A wire network of nine cells at flux 1/3 per square

· 1 1 · ·
2 1 1 3 4
2 5 1 6 ·
7 8 9 6 ·

Equal digits mark the unit squares of one cell, and thin wires follow the cells' outlines. With f = 1/3 flux quanta per square, bound the lowest eigenvalue λ of (−i d/ds − a)², where a is the vector potential along a wire and junctions are Kirchhoff. In a superconductor, λ sets the Little–Parks shift of Tc.

Bounds are rounded outwards (lower ones down, upper ones up). Percentages come from the printed bounds.

From the picture's lower left corner, the junctions are at A(1, 3), B(3, 3), C(4, 3), D(1, 2), E(3, 2), F(4, 2), G(0, 1), H(1, 1), I(2, 1), J(3, 1), K(1, 0), L(2, 0), M(3, 0). A ring of length P whose flux is δ from an integer costs at least (2πδ/P)². Share out each wire's kinetic energy among rings:

cells enclosed | wires | P | flux | level | share | share×level ≥
1 | AB AD BE DI EJ IJ | 10 | 5/3 | π²/225 | 1/2 | 0.0219
2 | AD AG DH GH | 6 | 2/3 | π²/81 | 1/4 | 0.0304
3 | BC BE CF EF | 4 | 1/3 | π²/36 | 1/4 | 0.0685
4 | CF CF′ | 4 | 1/3 | π²/36 | 1/4 | 0.0685
6 | EF EJ FM JM | 6 | 2/3 | π²/81 | 1/4 | 0.0304
7 | GH GK HK | 4 | 1/3 | π²/36 | 1/4 | 0.0685
5, 8 | DH DI HK IL KL | 6 | 2/3 | π²/81 | 1/4 | 0.0304
8, 9 | HI HK IJ JM KL LM | 6 | 2/3 | π²/81 | 1/4 | 0.0304
1, 2, 5 | AB AG BE EJ GH HI IJ | 12 | 8/3 | π²/324 | 1/4 | 0.0076
1, 3, 5, 6, 9 | AB AD BC CF DH FM HI IL LM | 14 | 10/3 | π²/441 | 1/4 | 0.0055

No wire's shares may exceed 1 in all, and each wire collects share×level from every ring through it. The phase θ is for later.

wire | cells beside it | ℓ | θ = 2πf∫x dy | share used | cost per probability
AB | 1 | 4 | −4π/3 | 1 | 0.0219 + 0.0076 + 0.0055 = 0.0350
AD | 1, 2 | 1 | −2π/3 | 1 | 0.0219 + 0.0304 + 0.0055 = 0.0578
AG | 2 | 3 | 0 | 1/2 | 0.0304 + 0.0076 = 0.0380
BC | 3 | 1 | 0 | 1/2 | 0.0685 + 0.0055 = 0.0740
BE | 1, 3 | 1 | −2π | 1 | 0.0219 + 0.0685 + 0.0076 = 0.0980
CF | 3, 4 | 1 | −8π/3 | 3/4 | 0.0685 + 0.0685 + 0.0055 = 0.1425
CF′ | 4 | 3 | −10π/3 | 1/4 | 0.0685
DH | 2, 5 | 1 | −2π/3 | 3/4 | 0.0304 + 0.0304 + 0.0055 = 0.0663
DI | 1, 5 | 2 | −4π/3 | 3/4 | 0.0219 + 0.0304 = 0.0523
EF | 3, 6 | 1 | 0 | 1/2 | 0.0685 + 0.0304 = 0.0989
EJ | 1, 6 | 1 | −2π | 1 | 0.0219 + 0.0304 + 0.0076 = 0.0599
FM | 6 | 3 | −16π/3 | 1/2 | 0.0304 + 0.0055 = 0.0359
GH | 2, 7 | 1 | 0 | 3/4 | 0.0304 + 0.0685 + 0.0076 = 0.1065
GK | 7 | 2 | 0 | 1/4 | 0.0685
HI | 5, 8 | 1 | 0 | 3/4 | 0.0304 + 0.0076 + 0.0055 = 0.0435
HK | 7, 8 | 1 | −2π/3 | 3/4 | 0.0685 + 0.0304 + 0.0304 = 0.1293
IJ | 1, 9 | 1 | 0 | 1 | 0.0219 + 0.0304 + 0.0076 = 0.0599
IL | 8, 9 | 1 | −4π/3 | 1/2 | 0.0304 + 0.0055 = 0.0359
JM | 6, 9 | 1 | −2π | 1/2 | 0.0304 + 0.0304 = 0.0608
KL | 8 | 1 | 0 | 1/2 | 0.0304 + 0.0304 = 0.0608
LM | 9 | 1 | 0 | 1/2 | 0.0304 + 0.0055 = 0.0359

The cheapest wire bounds the whole, so λ ≥ 0.0350, set by AB. From above, London's trial state has constant modulus. If its phase winds (2, 1, 0, 0, 0, 1, 0, 1, 0) times around the cells, its loop currents 2πj obey Kirchhoff's equations, with lengths as resistances and winding − flux as the source:

10j₁ − j₂ − j₃ − 2j₅ − j₆ − j₉ = 2 − 5/3
−j₁ + 6j₂ − j₅ − j₇ = 1 − 2/3
−j₁ + 4j₃ − j₄ − j₆ = −1/3
−j₃ + 4j₄ = −1/3
−2j₁ − j₂ + 4j₅ − j₈ = −1/3
−j₁ − j₃ + 6j₆ − j₉ = 1 − 2/3
−j₂ + 4j₇ − j₈ = −1/3
−j₅ − j₇ + 4j₈ − j₉ = 1 − 1/3
−j₁ − j₆ − j₈ + 4j₉ = −1/3

Thus j ≈ (0.02540, 0.05040, −0.09395, −0.10682, −0.02183, 0.03896, −0.03453, 0.14482, −0.03104), and Σj×(right side) ≈ 0.2309. Times 4π², over the total length 32, this gives λ ≤ 0.2849. The windings (2, 1, 0, 0, 0, 1, 0, 0, 0) give the next-lowest value, 0.3289.

Solving on each wire gives an exact count. The levels below k² number Σ⌊kℓ/π⌋ plus the negative pivots of the Hermitian matrix with diagonal Σ cot kℓ and off-diagonals −Σexp(iθ)/sin kℓ.

Here every kℓ is below π, so only the pivots count.

k | pivots, A to M | count
0.4163 | 2.50, 4.03, 3.34, 2.63, 4.27, 3.08, 2.28, 4.51, 4.95, 3.39, 1.24, 4.45, 0.038 | 0
0.4164 | 2.50, 4.02, 3.34, 2.63, 4.27, 3.08, 2.28, 4.50, 4.94, 3.39, 1.22, 4.45, −0.011 | 1

The count gives 0.173305 ≤ λ ≤ 0.173389. The rings reach 20% of that upper bound, and London's exceeds it by 64%.

The three methods at this and other fields:

flux f | rings' bound, best shares | λ | London's bound | windings
1/12 | 0.0301 | 0.0586 to 0.0587 | 0.0618 | (1, 0, 0, 0, 0, 0, 0, 0, 0)
1/6 | 0.0503 | 0.134 to 0.135 | 0.193 | (1, 1, 0, 0, 0, 0, 0, 0, 0)
1/4 | 0.0770 | 0.178 to 0.179 | 0.259 | (1, 1, 0, 0, 0, 1, 0, 0, 0)
1/3 | 0.0367 | 0.173305 to 0.173389 | 0.285 | (2, 1, 0, 0, 0, 1, 0, 1, 0)
5/12 | 0.0413 | 0.170 to 0.171 | 0.332 | (2, 1, 1, 0, 0, 1, 0, 1, 0)
1/2 | 0.0752 | 0.172 to 0.173 | 0.379 | (2, 1, 0, 1, 1, 1, 1, 0, 1)